Anticommutation bounds for the Kitaev model in a field on a ring of 4 with a dangling site on each vertex

With Pauli matrices X, Y, Z on 8 sites, H is the sum of
XᵢXⱼ on i–j = 1–5, 2–3, 4–8
3YᵢYⱼ on i–j = 1–2, 3–4
ZᵢZⱼ on i–j = 1–4, 2–6, 3–7
−Zᵢ on every site
Bound its lowest eigenvalue E₀.

Bounds, including those on the stars' eigenvalues, are rounded outwards (lower ones down, upper ones up). Percentages come from the printed bounds.

The 16 terms alone give E₀ ≥ −14×1 − 2×3 = −20. If strings P anticommute in pairs, (Σ cP)² = Σ c². Split H into such groups, and add up their minima:
  X₁X₅ − Z₅ ≥ −√2
  X₂X₃ + 3Y₁Y₂ − Z₂ ≥ −√11
  X₄X₈ + 3Y₃Y₄ + Z₁Z₄ ≥ −√11
  the 8 terms left, one by one, ≥ −8
So E₀ ≥ −√2 − 2×√11 − 8×1 ≥ −16.048.

Halving some terms between two groups does better:
  0.5X₁X₅ + 1.5Y₁Y₂ + Z₁Z₄ ≥ −√3.5
  0.5X₁X₅ + 1.5Y₁Y₂ − Z₁ ≥ −√3.5
  0.5X₂X₃ + 1.5Y₃Y₄ + Z₃Z₇ ≥ −√3.5
  0.5X₂X₃ + Z₂Z₆ ≥ −√1.25
  0.5X₄X₈ + 1.5Y₃Y₄ − Z₄ ≥ −√3.5
  0.5X₄X₈ − Z₈ ≥ −√1.25
  the 5 terms left, one by one, ≥ −5
So E₀ ≥ −4×√3.5 − 2×√1.25 − 5×1 ≥ −14.720.

Or split H into stars, each with the field on a site and half of each of its bonds. Their lowest eigenvalues are at least −2.18 for {1,2,3,4}, −1.119 for {5,8} and −1.5 for {6,7}, so E₀ ≥ −13.958.

From above, take a stabilizer state with Z₅ = Z₆ = Z₇ = Z₈ = +1 and Y₁Y₂ = Y₃Y₄ = −1. The other 10 terms average 0, as each anticommutes with one of these (X₁X₅ with Z₅, X₂X₃ with Y₁Y₂, X₄X₈ with Z₈, Z₁Z₄ with Y₁Y₂, Z₂Z₆ with Y₁Y₂, Z₃Z₇ with Y₃Y₄, Z₁ with Y₁Y₂, Z₂ with Y₁Y₂, …). So E₀ ≤ −2×3 − 4×1 = −10.

Diagonalization certifies −10.72681 ≤ E₀ ≤ −10.72680. Relative to that upper bound, the groups are 37% off, the stars 30% and the stabilizer state 6.8%. A moment bound minimizes ⟨H⟩ requiring only ⟨O†O⟩ ≥ 0, for O in the span of 1 and:
  the 24 single Paulis (38 moments after symmetry): E₀ ≥ −13.789, 29% off
  the 16 terms, knowing only which anticommute (Lovász): E₀ ≥ −13.640, 27% off
  the terms, with their true products (57 moments): E₀ ≥ −10.973, 2.3% off
  + all strings on a site or bond (225 moments): E₀ ≥ −10.770, 0.40% off
  + products of touching terms (270 moments): E₀ ≥ −10.7334, 0.062% off
  + products of any two terms (649 moments, 0.6 s): E₀ ≥ −10.72681, <0.001% off

Uncertified means of each type of term:
term | Lovász | last relaxation | a ground state
XX | −0.273 | −0.245 | −0.245
YY | −0.629 | −0.913 | −0.913
ZZ | −0.739 | −0.081 | −0.081
Z | 0.853 | 0.534 | 0.534